Can one electron bind six equal nuclei as a regular hexagon, in a π state? Bounding the critical charge with a few certificates

An electron moves around these fixed nuclei, whose positions in bohr are R times these (x, y, z):
  1: charge 1 at (1, 0, 0)
  2: charge 1 at (0.5, 0.87, 0)
  3: charge 1 at (−0.5, 0.87, 0)
  4: charge 1 at (−1, 0, 0)
  5: charge 1 at (−0.5, −0.87, 0)
  6: charge 1 at (0.5, −0.87, 0)
E(R) is the lowest level that is odd in z. In atomic units, without the constant repulsion between the nuclei, H = −∇²/2 + V, where V is the sum over the nuclei of −(charge)/(distance from the nucleus). The lowest such state is χ = z times a positive function, as it has no nodes beyond those that its symmetry forces. Since ∇²χ = 0, ∇²(χf) = χΔf, where Δf = ∇²f + 2∇χ·∇f/χ.

The nuclei repel with an energy C/R, where C, the sum of their inverse distances at R = 1, is just over 10.939. If every nucleus has charge Z ≤ 2 instead, and all distances are divided by Z, the total energy is Z²(E(R) + ZC/R). An atom and bare nuclei far apart have −Z²/8 in this symmetry. So the shape is bound only if
  ZC < −R(E(R) + 1/8).
Variational calculations with many Gaussians find the right side largest near R = 7.3, where E ≈ −0.6591 makes it 3.899 (computed). So the condition can be met up to about Z = 0.356. The task is to prove, without a basis set, that the right side is at most K = 4 for every R up to 30.

A few values of R are enough. With lengths in units of R, R²H is the kinetic energy plus R times a fixed potential, so R²E(R) is a minimum of linear functions of R. It is therefore concave, and lies above its chords. It is 0 at R = 0. The claim is that it lies above the parabola −R²/8 − KR. If a proved bound E ≥ e puts it above by a margin
  m = R²(1/8 + e) + KR,
call √(8m) that point's radius. The chord between two points R₁ < R₂ stays above the parabola if R₂ − R₁ is at most the sum of their radii, since the tangent from each point touches the parabola one radius away. So it is enough to cover the range from 0 to 30 with intervals of these radii, the last of them centred at 30 or beyond.

The local energy of φ = χ exp(−S) is
  W = Hφ/φ = V + ΔS/2 − |∇S|²/2.
For any state ψ of this symmetry, integration by parts gives ⟨ψ|H − W|ψ⟩ = ∫|∇ψ − ψ∇φ/φ|²/2 ≥ 0, so E ≥ inf W (Barta's inequality). Here S must be finite inside the region. It may have cusps, but no kink across a surface, which would add a delta function to W. “Proved” means that W ≥ the bound was verified for all configurations by interval arithmetic on boxes, with 1/r as a coordinate far away, and with each pole bounded through its coefficient. Proved bounds on E, and their radii, are rounded down.

Terms that are alike share a coefficient, and are written as sums:
  Σ is over all the nuclei
  Σ_K is over the pairs (1, 2), (1, 6), (2, 3), (3, 4), (4, 5) and (5, 6), 1.0R apart
  Σ_L is over the pairs (1, 4), (2, 5) and (3, 6), 2.0R apart
Inside a sum, a is the electron's distance from the first nucleus and b from the second. So |∇a| = 1 and Δa = 4/a, and c = ∇a·∇b is the cosine of the angle between the directions to the two nuclei. Also r² = x² + y² + z².

Each new term in S comes from a scan of simple ones, with constants sized from the charges and the variational calculation at that R. Every candidate in turn is added, with all the coefficients roughly optimized, and one is picked by how much of the gap to the computed E it closes, with a penalty for its length. The other candidates shown are sampled afterwards, favouring those that gain, but leaving out any that beat it or nearly tie.

Round 1. Try R = 2. There E ≈ −1.73 (computed), which would allow a radius of 3.6. With only the term Σ(a), S loses too much of the margin. Try about 20 candidates for another term, including these:
  term | best bound | radius
  ln(Σ(exp(−0.5a))) | −1.757 | 3.4
  ln(Σ(1/(3 + a)²)) | −1.810 | 3.2
  ln(Σ(1/(10 + a)²)) | −1.807 | 3.2
  ln(Σ(1/(3 + a))) | −1.831 | 3.1
Keep ln(Σ(exp(−0.5a))).
With S = 0.08 Σ(a) − 2 ln(Σ(exp(−0.5a))), E ≥ −1.78 is proved.
So m = 2²(1/8 − 1.78) + 4×2 ≈ 1.38, and the radius is at least 3.3, which reaches from 0 to 5.3. The intervals now reach R = 5.3.

Round 2. Step beyond the intervals by about the last radius, and try R = 8. There E ≈ −0.6119 (computed), which would allow a radius of 2.6. The terms so far give at best −0.651 (computed), which loses too much of the margin. Try about 70 candidates for another term, including these:
  term | best bound | radius
  ln(Σ(1/(100 + a²))) | −0.649 | none
  ln(Σ(1/(30 + a²))) | −0.648 | none
  Σ_K((a − b)²) | −0.625 | none
  ln(Σ(exp(−0.25a))) | −0.622 | 1.2
Keep ln(Σ(exp(−0.25a))). That is still too low, so try about 70 candidates for another term, including these:
  term | best bound | radius
  ln(Σ(exp(−a))) | −0.6215 | 1.3
  Σ_L(ab/(a + b)) | −0.6155 | 2.2
  1/(20 + r²) | −0.6218 | 1.3
  1/(50 + r²) | −0.6215 | 1.3
Keep Σ_L(ab/(a + b)).
With S = 0.045 Σ(a) − 0.004 ln(Σ(exp(−0.5a))) − 3.6 ln(Σ(exp(−0.25a))) − 0.2 Σ_L(ab/(a + b)), E ≥ −0.6162 is proved.
So m = 8²(1/8 − 0.6162) + 4×8 ≈ 0.563, and the radius is at least 2.1, which reaches from 5.9 to 10.1. That leaves a hole between 5.3 and 5.9.

Round 3. Try R = 5.6, inside the hole. There E ≈ −0.815 (computed), which would allow a radius of 2.5.
With S = 0.032 Σ(a) − 0.12 ln(Σ(exp(−0.5a))) − 4.3 ln(Σ(exp(−0.25a))) − 0.2 Σ_L(ab/(a + b)), E ≥ −0.821 is proved.
So m = 5.6²(1/8 − 0.821) + 4×5.6 ≈ 0.573, and the radius is at least 2.1, which reaches from 3.5 to 7.7. The intervals now reach R = 10.1.

Round 4. Step beyond the intervals by about the last radius, and try R = 12. There E ≈ −0.4414 (computed), which would allow a radius of 4.4.
With S = 0.038 Σ(a) + 0.1 ln(Σ(exp(−0.5a))) − 3 ln(Σ(exp(−0.25a))) − 0.13 Σ_L(ab/(a + b)), E ≥ −0.4483 is proved.
So m = 12²(1/8 − 0.4483) + 4×12 ≈ 1.44, and the radius is at least 3.3, which reaches from 8.7 to 15.3. The intervals now reach R = 15.3.

Round 5. Step beyond the intervals by about the last radius, and try R = 18. There E ≈ −0.3289 (computed), which would allow a radius of 6.9.
With S = 0.022 Σ(a) + 0.37 ln(Σ(exp(−0.5a))) − 3 ln(Σ(exp(−0.25a))) − 0.06 Σ_L(ab/(a + b)), E ≥ −0.3366 is proved.
So m = 18²(1/8 − 0.3366) + 4×18 ≈ 3.44, and the radius is at least 5.2, which reaches from 12.8 to 23.2. The intervals now reach R = 23.2.

Round 6. The end of the range needs a certificate of its own, so try R = 30. There E ≈ −0.2463 (computed), which would allow a radius of 9.3.
With S = 0.013 Σ(a) + 2.93 ln(Σ(exp(−0.5a))) − 8 ln(Σ(exp(−0.25a))) − 0.04 Σ_L(ab/(a + b)), E ≥ −0.2511 is proved.
So m = 30²(1/8 − 0.2511) + 4×30 ≈ 6.51, and the radius is at least 7.2, which reaches from 22.8 to 37.2. The intervals now reach R = 37.2.

These 6 certificates prove E(R) ≥ −1/8 − 4/R for all R ≤ 30. So at none of those sizes can one electron bind this shape if 0.366 ≤ Z ≤ 2, where the lower end is just over K/C. In particular, H₆⁵⁺ is not bound in this shape and state at any of these sizes.